Klein–Gordon levels of a spinless particle in the Deutsch potential, from both sides

In the continuum in three dimensions (ħ = c = 1, unit mass), (E − V)²ψ = (1 − ∇²)ψ with V = −0.9(1 − e^(−4r))/r. Bound the lowest positive E for ℓ = 0, ℓ = 1 and ℓ = 2. Errors are relative to the binding energy 1 − E.

Bounds are rounded outwards (lower ones down, upper ones up). Errors come from the printed numbers.

In each sector, and for any φ(r), completing a square gives 1 − ∇² ≥ M = 1 + φ′ + (2ℓ + 2)φ/r − φ². A solution needs (E − V)² ≥ M somewhere, and V ≤ 0, so E ≥ inf L with L = V + √M. From above, a trial energy E < 1 is at or above the level once ⟨(E − V)²⟩ ≥ 1 + ⟨p²⟩ in some state, so any reduced radial function u gives E ≤ ⟨V⟩ + √(1 + ⟨p²⟩ − ⟨V²⟩ + ⟨V⟩²). From a simple start, and with coefficients from convex optimization, each step adds the term that does best and can be rounded and proved in interval arithmetic, with near ties going to the shorter formula. A few of the others, picked by rank, are compared with it, using unrounded and uncertified optima. The tables give L at a few radii, the lower bound's error, and the time to round and prove it. Errors are measured from the middle of a validated node count's interval.

Take ℓ = 0.
1. With φ = 0.92, M = 1.84/r + 0.1536 and L ≥ 0.384, tightest at r ≈ 0.39 and ∞.
2. Adding r/(1 + r²) removes 82% of the error. That gain would be 95% as large with r e^(−r) and 45% with e^(−r). With φ = 0.8 + 0.55r/(1 + r²), M = 1.6/r + 0.36 + 1.65/(1 + r²) − 0.88r/(1 + r²) − 1.4025r²/(1 + r²)² and L ≥ 0.505, tightest at r ≈ 1.9.
3. Adding r e^(−10r) removes 78% of the error. That gain would be 47% as large with e^(−10r) and 5.7% with r/(25 + r²). With φ = 0.83 + 0.42r/(1 + r²) − 6.9r e^(−10r), M = 1.66/r + 0.3111 + 1.26/(1 + r²) − 0.6972r/(1 + r²) − 1.0164r²/(1 + r²)² − 20.7e^(−10r) + 80.454r e^(−10r) + 5.796r²e^(−10r)/(1 + r²) − 47.61r²e^(−20r) and L ≥ 0.5253, tightest at r ≈ 0.19, 0.56 and 1.9.
4. Adding r/√(0.01 + r²) removes 39% of the error. That gain would be 88% as large with e^(−20r) and 4.4% with e^(−0.5r). With φ = 0.06 + 0.43r/(1 + r²) − 6.06r e^(−10r) + 0.7624r/√(0.01 + r²), φ′ + 2φ/r = 0.12/r + 0.43(3 + r²)/(1 + r²)² + 6.06(10r − 3)e^(−10r) + 7.624(3 + 200r²)/(1 + 100r²)^(3/2) and L ≥ 0.5276, tightest at r ≈ 0.16, 0.52 and 1.9.
A node count gives 0.531132 < E < 0.531133.
step | L(0.2) | L(0.5) | L(1.1) | L(2) | L(4) | error | time
1 | 0.580 | 0.402 | 0.543 | 0.586 | 0.558 | 31% | 30 ms
2 | 0.641 | 0.518 | 0.524 | 0.506 | 0.532 | 5.6% | 50 ms
3 | 0.5257 | 0.5260 | 0.5308 | 0.5256 | 0.5365 | 1.2% | 0.1 s
4 | 0.5308 | 0.5278 | 0.5332 | 0.5278 | 0.5411 | 0.75% | 0.3 s
u = r e^(−0.99r) has ⟨p²⟩ = 0.9801, ⟨V⟩ = −354618/447005 ≈ −0.79332 and ⟨V²⟩ = 3175524/3730025 ≈ 0.85134, so the root is about 1.32594 and E ≤ 0.5327 (0.33%). u = r e^(−1.03√(r² + 0.0625)) has ⟨p²⟩ ≈ 0.986591, ⟨V⟩ ≈ −0.799837 and ⟨V²⟩ ≈ 0.853479, so the root is about 1.331485 and E ≤ 0.53165 (0.11%). The Schrödinger level, near 0.6531 with its rest mass, is too high by about 26%.

Take ℓ = 1. As V ≥ −0.9/r, N = ½ + √(2.25 − 0.81) ≈ 1.70000 gives E ≥ N/√(N² + 0.81) ≥ 0.8837 (1.4%).
1. With φ = 0.61, M = 2.44/r + 0.6279 and L ≥ 0.789, tightest at r ≈ 0.47 and ∞.
2. Adding r/(0.25 + r²) removes 99% of the error. That gain would be 99.9% as large with 1/(0.5 + r). With φ = 0.466 + 0.287r/(0.25 + r²), M = 1.864/r + 0.782844 + 1.435/(0.25 + r²) − 0.267484r/(0.25 + r²) − 0.656369r²/(0.25 + r²)² and L ≥ 0.88469, tightest at r ≈ 2.7.
3. Adding r/√(0.25 + r²) removes 71% of the error. That gain would be 89% as large with r/(1 + r²). With φ = 0.144 + 0.295r/(0.25 + r²) + 0.32r/√(0.25 + r²), M = 0.576/r + 0.979264 + 1.6/√(0.25 + r²) − 0.09216r/√(0.25 + r²) + 1.475/(0.25 + r²) − 0.08496r/(0.25 + r²) − 0.1024r²/(0.25 + r²) − 0.5088r²/(0.25 + r²)^(3/2) − 0.677025r²/(0.25 + r²)² and L ≥ 0.88515, tightest at r ≈ 1.6 and 4.4.
A node count gives 0.8853363 < E < 0.8853364.
step | L(1) | L(2.4) | L(4.2) | L(6.8) | L(10) | error | time
1 | 0.868 | 0.907 | 0.885 | 0.861 | 0.844 | 84% | 30 ms
2 | 0.89434 | 0.88471 | 0.88476 | 0.88483 | 0.88486 | 0.56% | 0.1 s
3 | 0.88755 | 0.88525 | 0.88516 | 0.88522 | 0.88534 | 0.16% | 0.2 s
u = r² e^(−0.53r) has ⟨p²⟩ = 0.2809, ⟨V⟩ ≈ −0.238041 and ⟨V²⟩ ≈ 0.074570, so the root is about 1.123830 and E ≤ 0.88579 (0.40%). u = r^1.83 e^(−0.489r) has ⟨p²⟩ ≈ 0.2863872, ⟨V⟩ ≈ −0.2398688 and ⟨V²⟩ ≈ 0.0776991, so the root is about 1.1252667 and E ≤ 0.885398 (0.054%).

Take ℓ = 2. As V ≥ −0.9/r, N = ½ + √(6.25 − 0.81) ≈ 2.83238 gives E ≥ N/√(N² + 0.81) ≥ 0.9530435 (0.0037%).
1. With φ = 0.44, M = 2.64/r + 0.8064 and L ≥ 0.8979, tightest at r = ∞.
2. Adding r/(0.25 + r²) removes 99.9% of the error. That gain would be 99.8% as large with r/(0.5 + r). With φ = 0.3023 + 0.1756r/(0.25 + r²), M = 1.8138/r + 0.90861471 + 1.2292/(0.25 + r²) − 0.10616776r/(0.25 + r²) − 0.38203536r²/(0.25 + r²)² and L ≥ 0.953007, tightest at r ≈ 10.
3. Adding r/(1 + r²) removes 98% of the error. That gain would be 96% as large with e^(−r). With φ = 0.30283 + 0.22r/(0.25 + r²) − 0.052419r/(1 + r²), φ′ + 6φ/r = 1.81698/r + 0.88(7 + 20r²)/(1 + 4r²)² − 0.052419(7 + 5r²)/(1 + r²)² and L ≥ 0.95304436, tightest at r ≈ 2.8 and 8.3.
A node count gives 0.953045214 < E < 0.953045215.
step | L(3) | L(6.6) | L(10) | L(15) | L(20) | error | time
1 | 0.9986 | 0.9620 | 0.9446 | 0.9312 | 0.9237 | 117% | 30 ms
2 | 0.953590 | 0.953052 | 0.953007 | 0.953029 | 0.953057 | 0.081% | 0.1 s
3 | 0.95304462 | 0.95304441 | 0.95304438 | 0.95304446 | 0.95304451 | 0.0018% | 0.2 s
u = r³ e^(−0.32r) has ⟨p²⟩ = 64/625 = 0.1024, ⟨V⟩ ≈ −0.0959993 and ⟨V²⟩ ≈ 0.0110581, so the root is about 1.0490747 and E ≤ 0.953076 (0.066%). u = r^2.83 e^(−0.303r) has ⟨p²⟩ ≈ 0.103241441, ⟨V⟩ ≈ −0.096359428 and ⟨V²⟩ ≈ 0.011276168, so the root is about 1.049404790 and E ≤ 0.95304537 (0.00033%).

Without the node counts, the best bounds above put the steps from one of these levels to the next between 0.3535 and 0.3578, and between 0.06764 and 0.06790.